Six quantum particles joined as a network of 9 bonds: bounds from springs

Six distinguishable particles of mass 1, except that numbers 1 and 4 have mass 10, move in the three-dimensional continuum at zero total momentum. They are bonded along 13, 14, 15, 16, 23, 24, 34, 45, 56, and H = Σpᵢ²/2mᵢ + Σ_bonds v(r), with ħ = 1. Bound the ground-state energy E for v = −1/r and v = r⁶.

Bounds are rounded outwards (lower ones down, upper ones up), and the constants in their formulas in the safe direction. Percentages come from the printed numbers.

If the kinetic energy is at least Σap², with each p conjugate to its bond, then E is at least the sum of the lowest levels e(a) of ap² + v. The naive split divides each particle's 1/2m equally among its bonds. Any springs kr²/2 on the bonds give a split that wastes nothing: if their ground state has ⟨r²⟩ = (3/2)D on a bond, then a = kD²/2 and p = Σₗ⟨rₗ·r⟩pₗ/⟨r²⟩ (optimized Hall–Post). In the tables D, a and e are rounded down in turn, and sums count each bond of a row. For k = 1 the normal modes' z = ω² solve (10z² − 53z + 60)(10z³ − 55z² + 74z − 22) = 0, and are 0.416, 1.46, 1.64, 3.63, 3.66, so Σω = ΣD ≈ 6.95.
bonds | naive a | D | a
13, 45 | 1/80 + 1/6 = 43/240 | 0.72678 | 0.26410
14 | 1/80 + 1/80 = 1/40 | 0.29903 | 0.04470
15, 34 | 1/80 + 1/6 = 43/240 | 0.69230 | 0.23963
16, 24 | 1/80 + 1/4 = 21/80 | 0.81346 | 0.33085
23, 56 | 1/4 + 1/6 = 5/12 | 1.09305 | 0.59737

For v = −1/r, scaling gives e(a) = −0.25/a. The best springs obey k ∝ 1/D^(3/2), solved by iteration (0.04 s) and rounded.
bond | naive e | e at k = 1 | tuned k | D | a | e
13 (×2) | −1.3954 | −0.9467 | 0.05 | 3.2063 | 0.2570 | −0.9728
14 | −10.0000 | −5.5929 | 1 | 0.4349 | 0.0945 | −2.6456
15 (×2) | −1.3954 | −1.0433 | 0.05 | 3.1990 | 0.2558 | −0.9774
16 (×2) | −0.9524 | −0.7557 | 0.021 | 5.7512 | 0.3473 | −0.7199
23 (×2) | −0.6000 | −0.4186 | 0.013 | 7.7401 | 0.3894 | −0.6421
Summing over bonds gives E ≥ −18.6864 (naive), −11.9215 (k = 1) and −9.2700 (tuned k). Parabolas α + 13.1 kr²/2 that touch v lie above it, so envelope theory gives Σα + (3/2)Σω ≤ −12.3607 + 2.2775 × √13.1, and E ≤ −4.1175. A Gaussian with variances sD has ⟨H⟩ ≤ 0.56936/s − 4.2321/√s, so E ≤ −7.8643 at s = 0.0724. Write it as exp(−ρ²/4s). Any function of this hyperradius ρ sees at most −0.15183∇² − 15.555/ρ in 15 dimensions, the operator that reproduces those terms, so E ≤ −8.1306. A sum of 50 Gaussians reaches −8.9080 (9.1 s).
Thus −9.2700 ≤ E ≤ −8.9080. Relative to the best upper bound, the three splits fall short by 110%, 34% and 4.1%, and the envelope misses by 54%. Tuning the springs closes 88% of the gap left at k = 1.

For v = r⁶, scaling gives e(a) ≥ 4.33859 a^(3/4). The best springs obey k ∝ D², solved by iteration (0.06 s) and rounded.
bond | naive e | e at k = 1 | tuned k | D | a | e
13 (×2) | 1.194 | 1.5983 | 0.62 | 0.93772 | 0.27258 | 1.6367
14 | 0.272 | 0.4217 | 0.15 | 0.46826 | 0.01644 | 0.1991
15 (×2) | 1.194 | 1.4859 | 0.55 | 0.87740 | 0.21170 | 1.3540
16 (×2) | 1.591 | 1.8926 | 0.65 | 0.96347 | 0.30168 | 1.7660
23 (×2) | 2.250 | 2.9480 | 1 | 1.18929 | 0.70720 | 3.3458
Summing over bonds gives E ≥ 12.730 (naive), 16.2713 (k = 1) and 16.4041 (tuned k). Parabolas α + 4.37 kr²/2 that touch v lie below it, so envelope theory gives Σα + (3/2)Σω ≥ −6.090 + 8.743 × √4.37, and E ≥ 12.186. A Gaussian with variances sD has ⟨H⟩ ≤ 2.1860/s + 866.86 s³, so E ≤ 17.118 at s = 0.17. Functions of its hyperradius see at most −0.58294∇² + 0.17892 ρ⁶ in 15 dimensions, so E ≤ 16.877. A sum of 50 Gaussians reaches 16.598 (3.2 s).
Thus 16.4041 ≤ E ≤ 16.598. Relative to the best upper bound, the three splits fall short by 23%, 2.0% and 1.2%, and the envelope misses by 27%. Tuning the springs closes 41% of the gap left at k = 1.